Is Seidl's plan optimal for three electrons with a softened Coulomb repulsion?

On a continuous line, the unit cells from x = 0 to 13 have constant densities ρ = A 0.15, B 0.1, C 0.15, D 0.25, E 0.35, F 0.4, G 0.35, H 0.2, J 0.1, K 0.1, L 0.15, M 0.3, P 0.4. Pairs at distance d repel with w = 1/√(d² + 6.25). V is the least mean repulsion of any plan, a joint distribution of the 3 positions with density ρ.

Bounds on V are rounded outwards (lower ones down, upper ones up), and percentages come from the printed numbers. Numbers after “at least” are rounded down, and those after “within” up, as is the constant κ.

With ∫xρ = 20.85 and ∫x²ρ = 184.70, the mean d² of a pair is at most (184.70 − 434.72/3) ≈ 39.8, which would need a fixed centre of mass. As w is falling and convex in d², V ≥ 0.442.

The running totals of ρ are 0.15, 0.25, 0.4, 0.65, 1, 1.4, 1.75, 1.95, 2.05, 2.15, 2.3, 2.6, 3. Seidl's plan puts particles where they reach t, t + 1 and t + 2, for t uniform in (0, 1), moving linearly through
t | positions | repulsion, at the unrounded positions
0 | 0, 5, 8.5 | 0.524
0.05 | 0.33, 5.13, 9 | 0.513
0.15 | 1, 5.38, 10 | 0.496
0.25 | 2, 5.63, 10.67 | 0.516
0.3 | 2.33, 5.75, 11 | 0.519
0.4 | 3, 6, 11.33 | 0.541
0.6 | 3.8, 6.57, 12 | 0.552
0.65 | 4, 6.71, 12.13 | 0.556
0.75 | 4.29, 7, 12.38 | 0.558
0.95 | 4.86, 8, 12.88 | 0.551
1 | 5, 8.5, 13 | 0.546
Integrating over t gives V ≤ 0.5364565. The plan would be optimal if w were convex in d, but w is concave below d ≈ 1.77. The tangent at d = 3.19 stays under w down to 0, and using it on that stretch makes w convex and gives V ≥ 0.5360089. The two differ because neighbours come within 2.72.

A plan on cell centres becomes a continuous one, with the same distances, when all particles slide together across their cells. This one gives V ≤ 0.5400:
probability | cells | d | repulsion, rounded
0.05 | AFJ | 5, 8, 3 | 0.17889 + 0.11931 + 0.25607 = 0.55427
0.1 | AFK | 5, 9, 4 | 0.17889 + 0.10706 + 0.21200 = 0.49795
0.1 | BFL | 4, 9, 5 | 0.21200 + 0.10706 + 0.17889 = 0.49795
0.05 | CFL | 3, 8, 5 | 0.25607 + 0.11931 + 0.17889 = 0.55427
0.1 | CFM | 3, 9, 6 | 0.25607 + 0.10706 + 0.15385 = 0.51698
0.2 | DGM | 3, 8, 5 | 0.25607 + 0.11931 + 0.17889 = 0.55427
0.05 | DGP | 3, 9, 6 | 0.25607 + 0.10706 + 0.15385 = 0.51698
0.1 | EGP | 2, 8, 6 | 0.31235 + 0.11931 + 0.15385 = 0.58551
0.2 | EHP | 3, 8, 5 | 0.25607 + 0.11931 + 0.17889 = 0.55427
0.05 | EJP | 4, 8, 4 | 0.21200 + 0.11931 + 0.21200 = 0.54331

For a lower bound, take any plan and round each coordinate up or down at random, independently and without bias, to a mesh of spacing h. That adds a variance of h²/6 on average, so if w″ ≤ κ the repulsion rises by at most κh²/6 for each pair, or κh²/2 in all. Here w″ peaks at d² = 9.375, and κ = 0.013 suffices. Whatever the plan, each cell's weight goes equally to its ends, giving node occupations m. So for any potential u on the nodes, the rounded plan costs at least the mesh bound, Σmu + min(repulsion − Σu), minimized over all their configurations. For h = 1, with an optimal u rounded:
x = 0, 1, 2, 3, 4, 5, 6, 7, 8, 9, 10, 11, 12, 13: m = 0.075, 0.125, 0.125, 0.2, 0.3, 0.375, 0.375, 0.275, 0.15, 0.1, 0.125, 0.225, 0.35, 0.2; u = 0, 0.0454, 0.0907, 0.1471, 0.2156, 0.2841, 0.2841, 0.2529, 0.2216, 0.2107, 0.1653, 0.12, 0.0827, 0.0454
Rounded down, Σmu is 0.53373 and the minimum is 0.00306, with particles at 3, 6 and 11.

Finer meshes, with upper bounds from sliding plans across cells of side h (the best of which stands for V in gap/V), give
h | nodes | mesh bound | κh²/2, rounded up | V ≥ | V ≤ | gap/V | time
1 | 14 | 0.5367 | 0.0065 | 0.5302 | 0.5400 | 1.8% | 0.02 s
1/2 | 27 | 0.53680 | 0.00163 | 0.53517 | 0.53720 | 0.38% | 0.02 s
1/4 | 53 | 0.53653 | 0.00041 | 0.53612 | 0.53665 | 0.099% | 0.04 s
1/8 | 105 | 0.536477 | 0.000102 | 0.536375 | 0.536503 | 0.024% | 0.1 s
1/16 | 209 | 0.536461 | 0.000026 | 0.536435 | 0.536469 | 0.0063% | 0.6 s
1/32 | 417 | 0.5364577 | 0.0000064 | 0.5364513 | 0.5364595 | 0.0015% | 4 s

The best of these bounds are 0.5364513 ≤ V ≤ 0.5364565, so Seidl's plan is within 0.00097%, but not proved optimal. Changing the range in w = 1/√(d² + s), and taking the better of the mesh h = 1/16 and the bounds from Seidl's plan:
s | V ≥ | V ≤ | Seidl's plan | which is
1 | 0.6113 | 0.6114 | 0.6114 | optimal, as the tangent at d = 1.28 leaves w unchanged at all its distances
2.25 | 0.5897 | 0.5898 | 0.5898 | optimal, as the tangent at d = 1.91 leaves w unchanged at all its distances
16 | 0.45572 | 0.45574 | 0.45644 | too high by at least 0.15%
56.25 | 0.318710 | 0.318715 | 0.321428 | too high by at least 0.85%